Quantum bond vibrations in a C₂₂H₁₆⁻ skeleton with one six-membered ring, two seven-membered rings and one eight-membered ring

In a Su–Schrieffer–Heeger model without Coulomb terms, 23 π electrons in all, each of spin ½, move on 22 carbon atoms, bonded along 1–2–3–4–5–6–7–8–9–10–11–12–13–1, 3–22–21–20–19–4, 5–11, 7–18–17–16–15–14–8. The one-electron matrix h has −t on each of the 25 bonds, and each t is the coordinate of its own untruncated oscillator, with the potential (t − 1)²/κ and the quantum ω. In units of an unstrained bond's hopping, κ = 1 and ω = 0.2. Enclose the ground energy E, counted from the free oscillators' zero-point energy.

Bounds are rounded outwards (lower ones down, upper ones up), and both terms of a bond's energy are rounded so as to lower it. The tables' gaps come from the printed numbers.

At t = 1, det(x + h) = x²² − 25x²⁰ + 266x¹⁸ − 1579x¹⁶ − 4x¹⁵ + 5759x¹⁴ + 60x¹³ − 13392x¹² − 352x¹¹ + 19929x¹⁰ + 1034x⁹ − 18507x⁸ − 1614x⁷ + 10057x⁶ + 1304x⁵ − 2773x⁴ − 478x³ + 265x² + 52x − 1. The occupied Hückel levels are −2.437, −2.191, −1.894, −1.672, −1.515, −1.429, −1.253, −1.066, −0.867, −0.419, −0.018, 0.242, the last singly, which before rounding give −29.283. A Lewis structure that doubles 1–2, 3–22, 4–19, 5–11, 6–7, 8–14, 9–10, 12–13, 15–16, 17–18, at t = 2, gives E ≤ −10·3 = −30.

At any geometry the electrons' energy is at least −tr|X| + μ, with X = h − μ, and tr|X| ≤ tr(A + XA⁻¹X)/2 for every matrix A > 0. That is quadratic in the t's, so H lies above a set of softened harmonic oscillators. For μ = 0 and a diagonal A, each atom adds −A/2. A bond gains −ct², with c the mean of 1/A on its two atoms, and its ground energy is −c/(1 − κc) + (ω/2)(√(1 − κc) − 1).
A = 2.5, as in McClelland's bound, gives E ≥ −22·1.25 − 25(0.6667 + 0.0226) = −44.7325. Better, take A = 2.4 on the 16 atoms with two bonds and 2.8 on the six atoms with three bonds:
eleven bonds of type 2–2: c = 5/12, 1 − κc = 7/12, energy −0.7143 − 0.0237
ten bonds of type 2–3: c = 65/168, 1 − κc = 103/168, energy −0.6311 − 0.0217
four bonds of type 3–3: c = 5/14, 1 − κc = 9/14, energy −0.5556 − 0.0199
So E ≥ −(16·2.4 + 6·2.8)/2 − 11·0.738 − 10·0.6528 − 4·0.5755 = −44.548.

From above, relaxing the bonds to t = 1 + κp, with p the bond order, moves the levels to −3.77, −3.44, −3.02, −2.69, −2.47, −2.23, −1.98, −1.75, −1.47, −0.83, −0.02, 0.33, at an elastic cost of 8.935. From the unrounded levels, that determinant gives E ≤ −38.065, and mixing in states with one phonon and one electron–hole pair gives E ≤ −38.291 (50 ms). The tables give upper minus lower bound relative to the upper bound's gain over Hückel, here 9.008. The choice A = |X|, with μ at the Fermi level, makes the inequality exact at one geometry, but here μ lies on the half-filled level, so |X| is singular. The first two rows are worked above, and the last bound is a separate certificate with a full matrix A.
A | E ≥ | gap
a number | −44.7325 | 72%
by number of bonds | −44.548 | 69%
optimized (30 ms) | −39.487 | 13%

The optimized A leaves frequencies of 0.25 to 0.80 times ω. Against the determinant it loses 1.422, 27% of that in the potential's minimum and 73% in zero-point energy, while the phonon admixture gains 0.226. Uncertified:
bonds | relaxed t | mean t in the lower bound
1–2 | 1.81 | 1.73
1–13 | 1.46 | 1.51
2–3 | 1.39 | 1.44
3–4 | 1.54 | 1.51
3–22 | 1.63 | 1.59
4–5 | 1.40 | 1.41
4–19 | 1.61 | 1.60
5–6 | 1.57 | 1.62
5–11 | 1.50 | 1.41
6–7 | 1.67 | 1.56
7–8 | 1.37 | 1.38
7–18, 8–9 | 1.45 | 1.53
8–14 | 1.71 | 1.56
9–10 | 1.76 | 1.68
10–11 | 1.51 | 1.54
11–12 | 1.49 | 1.51
12–13 | 1.76 | 1.70
14–15 | 1.49 | 1.62
15–16 | 1.77 | 1.62
16–17 | 1.46 | 1.58
17–18 | 1.78 | 1.66
19–20 | 1.68 | 1.67
20–21 | 1.63 | 1.61
21–22 | 1.67 | 1.68

one change | range of relaxed t | E ≥, optimized A | E ≤ | gap
ω = 0.03 | as above | −38.532 | −38.105 | 4.8%
ω = 0.3 | as above | −39.986 | −38.381 | 18%
ω = 0.5 | as above | −40.899 | −38.537 | 26%
ω = 1 | as above | −42.919 | −38.840 | 43%
κ = 0.1 | 1.04 to 1.07 | −30.400 | −30.191 | 23%
κ = 0.2 | 1.08 to 1.14 | −31.444 | −31.097 | 19%
κ = 0.3 | 1.12 to 1.22 | −32.470 | −32.000 | 17%
κ = 1.2 | 1.40 to 2.00 | −41.479 | −40.109 | 13%
κ = 1.5 | 1.46 to 2.31 | −44.480 | −42.877 | 12%